A spin glass with local fields on the kagome lattice, repeating every 12 sites

The infinite kagome lattice consists of the integer points (x, y) with x and y not both even, with metric R² = x² + xy + y². Spins σ = ±1 have H = −Σ J σσ′ − Σ η σ, with bonds on the pairs at R² = 1. The couplings have periods (4,0) and (0,4). A cell's sites are a (1,0), b (3,0), c (0,1), d (1,1), e (2,1), f (3,1), g (1,2), h (3,2), i (0,3), j (1,3), k (2,3), l (3,3). Two letters name a bond, which may cross into the next cell. Unless listed, J = 1 and η = 0.

Sample 1: J = −1 on aj, ak, de; η = −1 on e, f, h; η = −2 on a, b, d; η = 2 on j, l.
Sample 2: J = −1 on bi, ch, ef, gj; η = −1 on d, g, i; η = −2 on j; η = 2 on f, l.
Sample 3: J = −1 on bf, de, dg, eg; η = −1 on b, e, i; η = 1 on d, g, h; η = −2 on a, k, l; η = 2 on f.
Sample 4: J = −1 on cf, ch; η = −1 on d; η = 1 on e, k, l; η = −2 on h; η = 2 on b, g, j.

Bound each sample's ground-state energy per cell, E₀, over all configurations of the infinite lattice.

Per cell, E = −S + 2W, where S is the sum of the strengths |J| and |η|, and W is that sum over the broken (positive) terms. A loop with a negative product of J, or a path [a…b] with a negative product of J and its two end fields, must break one of these terms. If such loops and paths are weighted so that those through each term add to at most its strength, their total weight is at most W. Those tried here repeat no letter, paths have at most 6 terms, and loops must close in the infinite lattice.

Sample 1 has S = 37. Its shortest candidates have 3 terms ([bl], [de], [hl], deg), and the best weights give W ≥ 3. Breaking bl, de, hl in every cell would pay for these, but gives [akh] no break. Allowing up to 4, 5, 6 terms (17, 61, 185 candidates) gives 6, 20/3, 7.
The certificate puts weight 1 on [de], [hl], [dgj], [akhf], [blkj], acfbij, [begil]. So E₀ ≥ −37 + 2·7 = −23.
Setting σ = +1 only on j, k breaks de, gj, hk, ij, kl, l (a single letter is a field), so W = 7 and E₀ = −23. The shortest loops and paths proved 43% of W. A ground state can break terms with spare strength only at zero density, and here these are ad, cd, ch, ef, a.

Sample 2 has S = 33. Its shortest candidates have 3 terms ([gj], [il], bef, bil, cfh, gij), and the best weights give W ≥ 4. Breaking be, cf, gj, il in every cell would pay for these, but gives [jkl] no break. Allowing up to 4, 5 terms (13, 38 candidates) gives 5, 6.
The certificate puts weight 1 on bef, bil, cfh, gij, [jakl], [jkhl]. So E₀ ≥ −33 + 2·6 = −21.
Setting σ = +1 only on b, f, h, l breaks be, cf, gj, hk, il, kl, so W = 6 and E₀ = −21. The shortest loops and paths proved 67% of W. Strength is spare on ac, ad, cd, de, dg, eg, d, f, g, i.

Sample 3 has S = 38. Its shortest candidates have 3 terms ([ad], [dg], [ef], [gi], [hk], [hl], bef, deg), and the best weights give W ≥ 5. Breaking ad, de, ef, g, h in every cell would pay for these, but gives [acd] no break. Allowing up to 4 terms (33 candidates) gives 7.
The certificate puts weight 1 on bef, deg, [ad], [gi], [hk], [acf], [fhl]. So E₀ ≥ −38 + 2·7 = −24.
Setting σ = +1 only on c, d, f, h breaks ac, ad, ef, eg, hk, hl, g, so W = 7 and E₀ = −24. The shortest loops and paths proved 71% of W. Strength is spare on aj, ak, bi, bl, cd, ch, gj, ij, il, jk, kl, b, e, k, l.

Sample 4 has S = 36. Its shortest candidates have 3 terms ([de], [dg], [hk], [hl]), and the best weights give W ≥ 3. Breaking hk, hl, d in every cell would pay for these, but gives [bfh] no break. Allowing up to 4, 5, 6 terms (17, 47, 132 candidates) gives 3, 3, 5.
The certificate puts weight 1 on [hl], [bed], [efh], [bfcdg], [jachk]. So E₀ ≥ −36 + 2·5 = −26.
Setting σ = +1 on the whole cell breaks cf, ch, d, h, so W = 5 and E₀ = −26. The shortest loops and paths proved 60% of W. Strength is spare on ad, ak, bi, bl, eg, gi, gj, ij, il, jk, kl, g, j.

All this took 0.2 s.